The best shape of cluster for the pair-hopping model on the square lattice of plaquettes at n = 1

Spin-½ electrons move on an infinite two-dimensional lattice with sites A, B, C and D in each cell. Each cell's bonds, with the far end's cell offset in brackets, are of two types:
  α (in plaquettes): A–B, A–C, B–D, C–D, with t = 1, W = 2
  β (between plaquettes): B–A(1,0), D–C(1,0), C–A(0,1), D–B(0,1), with t = 0.5, W = 0.5
Each site has four bonds.

  H = Σ_bonds [−t T_ij − W P_ij],

with T_ij = Σ_σ (c†_iσ c_jσ + h.c.) and P_ij = c†_i↑ c†_i↓ c_j↓ c_j↑ + h.c. There is n = 1 electron per site, and e is the ground-state energy per site.

Which of these clusters of seven sites gives the highest lower bound on e? Sites are named by position, so B10 is site B of cell (1,0).
  (a) B01 B02 C10 A11 B11 C11 A12
  (b) B01 D01 D10 B11 C11 D11 A21
  (c) A00 B00 A01 B01 A10 C10 A11
  (d) A01 B01 A10 C10 A11 B11 C11
  (e) D00 B01 D01 B02 C10 A11 A12
  (f) A00 B00 C00 D00 A01 C01 D01
  (g) B00 C00 D00 A01 B01 A10 C10
  (h) A00 B00 C00 D00 A01 B01 C10
  (i) A00 B00 C00 D00 A01 B01 C01

Bounds are rounded outwards (lower ones down, upper ones up), and a tiny safety margin can shift even round values. Gaps come from the printed numbers.

Averaging a ground state over the lattice's symmetries keeps its energy and gives equivalent terms equal means. All sites are equivalent. So if a cluster operator h has the same total coefficient, for each type of term, as one cell of H, then 4e = ⟨h⟩, which is at least the lowest level λ of h over all sectors of particle number and Sᶻ. Particle–hole symmetry makes a chemical potential unnecessary. A cluster's means refer to the lowest state of h, or to a mixture if there are several. A cell has four α bonds and four β bonds, so with the sites numbered as listed, equal weights are:
cluster | bonds | shape | weight of a bond (α, β) | of a site
(a) | α 45 46, β 14 27 34 67 | tree | 2, 1 | 4/7
(b) | α 12 46 56, β 25 34 47 | tree | 4/3, 4/3 | 4/7
(c) | α 12 34 56, β 25 47 67 | path | 4/3, 4/3 | 4/7
(d) | α 12 34 56 57, β 25 45 | tree | 1, 2 | 4/7
(e) | α 23, β 12 15 26 34 47 56 | 4-ring, three dangling sites | 4, 2/3 | 4/7
(f) | α 12 13 24 34 56 67, β 35 | 4-ring, three dangling sites | 2/3, 4 | 4/7
(g) | α 13 23 45 67, β 16 24 35 37 | two 4-rings | 1, 1 | 4/7
(h) | α 12 13 24 34 56, β 35 46 47 | two 4-rings, one dangling site | 4/5, 4/3 | 4/7
(i) | α 12 13 24 34 56 57, β 35 46 | two 4-rings, one dangling site | 2/3, 2 | 4/7

Upper bounds come from trial states. Uncorrelated sites, filled at random, have energy 0. A BCS state (on-site pair amplitudes up to 0.38) gives e ≤ −1.8394. Separate strips holding 7/8 of the bonds, in matrix-product states of bond dimension 120, give e ≤ −2.0105. A gap is the distance from a lower bound to −2.0105, relative to the energy 2.0105 gained over the uncorrelated sites.

N lists the particle numbers in one optimal mixture, with uncertified probabilities.
cluster | equal weights | optimized weights | gap | N | seconds
(a) | −2.6128 | −2.3948 | 19% | 6 (0.52), 8 (0.48) | 1
(b) | −2.9670 | −2.6330 | 31% | 6 (0.50), 8 (0.50) | 0.8
(c) | −3.3633 | −3.3168 | 65% | 6 (0.995), others (0.005) | 1
(d) | −2.8289 | −2.3838 | 19% | 6 (0.50), 8 (0.50) | 0.7
(e) | −3.7487 | −3.3153 | 65% | 6 (0.65), 7 (0.16), 8 (0.19) | 2
(f) | −2.7098 | −2.3849 | 19% | 6 (0.50), 8 (0.50) | 0.9
(g) | −2.7669 | −2.3560 | 17% | 6 (0.50), 8 (0.50) | 0.7
(h) | −2.3943 | −2.1906 | 9.0% | 6 (0.50), 8 (0.50) | 1
(i) | −2.3551 | −2.2541 | 12% | 6 (0.50), 8 (0.50) | 1

Cluster (h) is best after optimization, while with equal weights (i) is best. Reweighting helps (d) most, by 0.4451.

The weights of (c) round to
  h = −0.45 T_12 − 3.55 T_56 − 1.06 T_25 − 0.94 T_67 − 0.86 P_12 − 7.14 P_56 − 1.24 P_25 − 0.76 P_67.
With 0, 1, 2, … electrons the lowest levels are about 0.00, −3.82, −11.85, −12.29, −13.268, −13.268, −13.268, −13.268, −13.268, −13.268, −13.268, −12.29, −11.85, −3.82, 0.00. The proved minimum gives e ≥ −13.2676/4 = −3.3169. A separate certificate, not shown, has less rounded coefficients, and its own minimum over all particle numbers gives −3.3168.

The weights of (i) round to
  h = −0.41 T_12 − 0.79 T_13 − 0.63 T_24 − 1.26 T_34 − 0.54 T_56 − 0.37 T_57 − 1.19 T_35 − 0.81 T_46 − 0.02 P_12 − 1.76 P_13 − 1.13 P_24 − 3.2 P_34 − P_56 − 0.89 P_57 − 1.63 P_35 − 0.37 P_46.
The levels are about 0.00, −2.20, −6.24, −6.70, −8.18, −8.15, −9.017, −8.79, −9.017, −8.15, −8.18, −6.70, −6.24, −2.20, 0.00. The proved minimum gives e ≥ −9.0166/4 ≥ −2.2542. A separate certificate with less rounded coefficients gives −2.2541.

For (h), h is the sum over rows of the coefficient times the average of the operators.
operators | equal share | mean at equal shares (uncertified) | optimized coefficient, rounded
T_ij on α bonds, total −4:
  T_12 | 1/5 | 0.93 | −0.61
  T_13 | 1/5 | 0.92 | −0.73
  T_24 | 1/5 | 0.77 | −1.18
  T_34 | 1/5 | 0.53 | −1.36
  T_56 | 1/5 | 1.58 | −0.12
T_ij on β bonds, total −2:
  T_35 | 1/3 | 0.44 | −0.44
  T_46 | 1/3 | 0.38 | −0.81
  T_47 | 1/3 | 0.87 | −0.75
P_ij on α bonds, total −8:
  P_12 | 1/5 | 0.52 | −0.43
  P_13 | 1/5 | 0.52 | −1.04
  P_24 | 1/5 | 0.46 | −2.87
  P_34 | 1/5 | 0.43 | −3.67
  P_56 | 1/5 | 0.66 | 0.01
P_ij on β bonds, total −2:
  P_35 | 1/3 | 0.21 | −0.28
  P_46 | 1/3 | 0.19 | −0.97
  P_47 | 1/3 | 0.36 | −0.75
The levels are about 0.00, −2.30, −6.96, −7.23, −8.45, −8.49, −8.762, −8.64, −8.762, −8.49, −8.45, −7.23, −6.96, −2.30, 0.00. The proved minimum gives e ≥ −8.7623/4 ≥ −2.1906. Equal weights let ⟨T_56⟩ exceed ⟨T_34⟩ by 1.05, and the optimum brings both to about 0.80.

The gap 0.1801 of (h) splits among the terms of H by the difference of their uncertified means:
term | coefficient per site | mean in the bound | in the best trial state | part of the gap
T_ij on α bonds | −1 | 0.7990 | 0.8128 | −0.014
T_ij on β bonds | −0.5 | 0.5521 | 0.1240 | 0.214
P_ij on α bonds | −2 | 0.4769 | 0.5466 | −0.139
P_ij on β bonds | −0.5 | 0.3232 | 0.0852 | 0.119

Two shapes can share H, each adding its own λ. Pairing (h) with (a), (b), (c), (d), (e), (f), (g) or (i) gains nothing at this precision.

Result: −2.1906 ≤ e ≤ −2.0105, a gap of 9.0%. The lower bound comes from cluster (h), as worked above. The best mean-field energy found, −1.8394, is too high by 0.1711 to 0.3512.

With W set to zero, the optimized bounds become (a) −1.5812, (b) −1.8677, (c) −2.1548, (d) −1.5812, (e) −2.1214, (f) −1.6731, (g) −1.5773, (h) −1.5001 and (i) −1.5001, so now (h) and (i) tie for best.